Consistent marginals for a spin-(½, 1, ½) Heisenberg strip with three sites, one heptagon and one octagon per cell

Each cell n ∈ ℤ has spins aₙ, bₙ and cₙ of lengths ½, 1 and ½ (ħ = 1), and

H = Σₙ [aₙ·aₙ₊₁ + aₙ·bₙ₊₁ + cₙ·aₙ₊₂ + bₙ·cₙ₊₁].

Bound the ground-state energy per cell, e, by requiring a cluster's density matrix to look translation invariant.

Gaps and percentages come from the printed, rounded numbers, unless stated otherwise.

On the consecutive sites b₁, c₁, a₂, b₂, c₂, a₃, b₃ (written b₁…b₃), sharing each term equally among its copies gives

K = a₂·a₃ + a₂·b₃ + c₁·a₃ + b₁·c₂,

whose translates add up to H. The lowest sectors of K begin at −2.85464 for total spin 0 (13 multiplets), −2.85464 for 1 (30) and −2.85464 for 2 (29). So e ≥ −2.8547 (bounds are verified and rounded outwards). Averaged over translations, the true state has the same reduced density matrix (marginal) on b₁…b₂ and b₂…b₃, and minimizing ⟨K⟩ under that condition raises the bound to −2.7984. To see what matters, each row below requires one more operator to have the same mean on all its copies in the cluster. Each was picked for its gain and simplicity, from up to 13 tried at that step.

operator | copies' means in the previous optimal density matrix | e ≥ | part of the full gain so far | lost if only this row is dropped (from unrounded values)
cₙ·aₙ₊₁ | 0.17, 0.00 | −2.8093 | 81% | 99%
cₙ·bₙ₊₁ | 0.00, 0.35 | −2.8031 | 92% | 8%
bₙ·aₙ₊₁ | 0.15, −0.15 | −2.7990 | 99% | 7%

The multipliers of these conditions add terms that cancel between translates. Rounded, they give the certificate

K′ = a₂·a₃ + a₂·b₃ + c₁·a₃ + b₁·c₂ + 0.6 c₁·a₂ − 0.6 c₂·a₃ − 0.02 c₁·b₂ + 0.02 c₂·b₃ + 0.02 b₁·a₂ − 0.02 b₂·a₃.

The lowest sectors of K′ begin at −2.7993 for total spin 0, −2.7995 for 1 and −2.7998 for 2. So e ≥ −2.7998. The last row's −2.7990 uses the multipliers before rounding, and the full −2.7984 uses all the conditions, in separate certificates.

Matrix-product states of bond dimension χ give e ≤ −1.532 (χ = 2), −1.789 (χ = 4), −2.081 (χ = 8), −2.108 (χ = 16) and −2.159 (χ = 32). The best product state found has −1.434, so the correlation energy is about 0.725. The table's three lower bounds impose no condition, equal means for the terms of H, and equal marginals. The gap from the third to −2.159 is given relative to the correlation energy.

best cluster tried of each length | states | no condition | terms of H | marginals | gap | time
b₁…b₃ | 432 | −2.8547 | −2.8547 | −2.7984 | 88% | 0.2 s
a₁…b₃ | 864 | −2.864 | −2.838 | −2.789 | 87% | 0.3 s
c₁…b₄ | 1728 | −2.626 | −2.443 | −2.349 | 26% | 0.6 s
b₁…b₄ | 5184 | −2.430 | −2.345 | −2.264 | 14% | 5 s

Hence −2.264 ≤ e ≤ −2.159. The lower bound comes from the marginals on b₁…b₄, by a separate certificate that is not printed. On b₁…b₄, operators outside H close 44% of the gap left at −2.345.

uncertified mean | optimum on 7 spins | on 10 | trial state
aₙ·aₙ₊₁ | −0.101 | −0.179 | −0.162
aₙ·bₙ₊₁ | −0.987 | −0.892 | −0.883
cₙ·aₙ₊₂ | −0.722 | −0.243 | −0.158
bₙ·cₙ₊₁ | −0.988 | −0.950 | −0.957
cₙ·aₙ₊₁ | 0.086 | 0.068 | 0.044
cₙ·bₙ₊₁ | −0.003 | −0.025 | −0.011
bₙ·aₙ₊₁ | −0.0004 | −0.035 | −0.033

The optimum has entropy 3.01 bits on b₁…b₃ but 4.87 on b₁…b₂, a drop that no translation-invariant state can have. On b₁…b₄ the drop is 0.63 bits.